Bottom of the lowest band, from local energies, in a tetragonal lattice with space group P4₂nm

A particle in the infinite continuum has H = −∇² + V, where

V = −0.4 C₁ + 0.3 C₂ − 0.5 C₃
C₁ = cos x cos z + cos y cos z
C₂ = cos x sin z + cos y sin z
C₃ = sin x sin y cos z

The coordinates are the phases bᵢ·r of the cell's reciprocal basis, so ∇² = ∂x² + ∂y² + 0.75∂z², with energies in units of ħ²b₁²/2m. Reciprocal vectors G = (h, j, l) have integer entries, and |G|² = h² + j² + 0.75l². Bound the least energy E₀, which is measured from V's mean.

Bounds and percentage ranges are rounded outwards (lower limits down, upper ones up). Percentages come from the printed numbers.

Term by term V ≥ −(0.4×2 + 0.3×2 + 0.5×1) = −1.9, and subdividing the cell proves V ≥ v = −1.01. To improve on E₀ ≥ −1.01, write H = (∇ + ∇S)†·(∇ + ∇S) + ε, with S real and periodic. Here ε = V + ∇²S − |∇S|² is the local energy of exp(−S). The first term is nonnegative and annihilates exp(−S), so min ε ≤ E₀ ≤ max ε (Barta).

Build S from C₁, C₂ and C₃. Each symmetrized wave C below has −∇²C = tC, so its coefficient in ∇Cᵢ·∇Cⱼ is that in CᵢCⱼ times (tᵢ + tⱼ − t)/2.

wave | t | size at most
C₁ | 1.75 | 2
C₂ | 1.75 | 2
C₃ | 2.75 | 1
C₄ = cos x cos y | 2 | 1
C₅ = cos 2z | 3 | 1
C₆ = sin 2z | 3 | 1
C₇ = cos 2x + cos 2y | 4 | 2
C₈ = sin 2x sin y + sin x sin 2y | 5 | 2
C₉ = cos x cos y cos 2z | 5 | 1
C₁₀ = cos x cos y sin 2z | 5 | 1
C₁₁ = cos 2x cos 2z + cos 2y cos 2z | 7 | 2
C₁₂ = cos 2x sin 2z + cos 2y sin 2z | 7 | 2
C₁₃ = cos 2x cos 2y | 8 | 1
C₁₄ = sin 2x sin y cos 2z + sin x sin 2y cos 2z | 8 | 2
C₁₅ = sin 2x sin y sin 2z + sin x sin 2y sin 2z | 8 | 2
C₁₆ = cos 2x cos 2y cos 2z | 11 | 1

C₁² = 1/2 + C₄ + (1/2) C₅ + (1/4) C₇ + C₉ + (1/4) C₁₁, so |∇C₁|² = 7/8 + (3/4) C₄ + (1/8) C₅ − (1/16) C₇ − (3/4) C₉ − (7/16) C₁₁
C₁C₂ = (1/2) C₆ + C₁₀ + (1/4) C₁₂, so ∇C₁·∇C₂ = (1/8) C₆ − (3/4) C₁₀ − (7/16) C₁₂
C₁C₃ = (1/4) C₈ + (1/4) C₁₄, so ∇C₁·∇C₃ = −(1/16) C₈ − (7/16) C₁₄
C₂² = 1/2 + C₄ − (1/2) C₅ + (1/4) C₇ − C₉ − (1/4) C₁₁, so |∇C₂|² = 7/8 + (3/4) C₄ − (1/8) C₅ − (1/16) C₇ + (3/4) C₉ + (7/16) C₁₁
C₂C₃ = (1/4) C₁₅, so ∇C₂·∇C₃ = −(7/16) C₁₅
C₃² = 1/8 + (1/8) C₅ − (1/8) C₇ − (1/8) C₁₁ + (1/8) C₁₃ + (1/8) C₁₆, so |∇C₃|² = 11/32 + (5/32) C₅ − (3/32) C₇ + (3/32) C₁₁ − (5/32) C₁₃ − (11/32) C₁₆

For S = s₁C₁ + s₂C₂ + s₃C₃, ε has mean −0.875 s₁² − 0.875 s₂² − 0.34375 s₃², and its terms include C₁ times −0.4 − 1.75 s₁, C₂ times 0.3 − 1.75 s₂ and C₃ times −0.5 − 2.75 s₃.

The coefficients −8/35, 6/35 and −2/11 would make ∇²S cancel V. Tuned for a term-by-term estimate, S = −0.22 C₁ + 0.17 C₂ − 0.18 C₃ gives
ε = −0.078775 − 0.015 C₁ + 0.0025 C₂ − 0.005 C₃ − 0.057975 C₄ − 0.0075 C₅ + 0.00935 C₆ + 0.00786875 C₇ + 0.00495 C₈ + 0.014625 C₉ − 0.0561 C₁₀ + 0.00549375 C₁₁ − 0.032725 C₁₂ + 0.0050625 C₁₃ + 0.03465 C₁₄ − 0.026775 C₁₅ + 0.0111375 C₁₆.
The waves add up to at most 0.42668 in size, so E₀ ≥ −0.5055.

Tuned for the true minimum, S = −0.2 C₁ + 0.15 C₂ − 0.16 C₃ gives
ε = −0.0634875 − 0.05 C₁ + 0.0375 C₂ − 0.06 C₃ − 0.046875 C₄ − 0.0061875 C₅ + 0.0075 C₆ + 0.00630625 C₇ + 0.004 C₈ + 0.013125 C₉ − 0.045 C₁₀ + 0.00525625 C₁₁ − 0.02625 C₁₂ + 0.004 C₁₃ + 0.028 C₁₄ − 0.021 C₁₅ + 0.0088 C₁₆.
At (0, 0, 3π/2), ε ≈ −0.1950, and subdivision proves −0.2084 ≤ ε ≤ 0.126 everywhere.

Since min ε is concave in S, it can be maximized numerically, and then proved by subdivision. The listed waves join S in order of their terms' sizes in the last ε above. The shortfall is measured from the upper end of −0.08353 ≤ E₀ ≤ −0.08352, which Ritz's method and a Schur complement give in 632 fully symmetric functions (the ground state is positive, so it has that symmetry).

waves in S | rounded coefficients of C₁, C₂, C₃ | E₀ ≥ | relative shortfall | time
C₁, C₂ and C₃ | −0.20, 0.15, −0.16 | −0.2083 | 149% | 72 ms
+ C₁₂, C₁₄ | −0.21, 0.16, −0.18 | −0.1548 | 85% | 0.3 s
+ C₄, C₁₀, C₁₅ | −0.23, 0.16, −0.18 | −0.1168 | 40% | 0.9 s
+ C₅, C₆, C₇, C₈, C₉, C₁₁, C₁₃, C₁₆ | −0.23, 0.17, −0.18 | −0.0991 | 19% | 1.5 s
+ 16 more from the previous row's ε | −0.23, 0.17, −0.18 | −0.0876 | 4.9% | 0.7 s

Add one wave to C₁, C₂ and C₃ and optimize again, for six of the 13 others. C₄ with a rounded coefficient of −0.048 gives E₀ ≥ −0.1802 (removing 23% of the shortfall), C₁₀ with −0.0047 gives −0.1883 (16%) and C₁₂ with −0.0054 gives −0.1678 (32%). C₉, C₁₄ and C₁₅ each remove little or nothing.

Second-order perturbation theory gives −0.4²×(1/2)/1.75 − 0.3²×(1/2)/1.75 − 0.5²×(1/8)/2.75 ≈ −0.08279, which is provably too high, by 0.87% to 0.89% of |E₀|.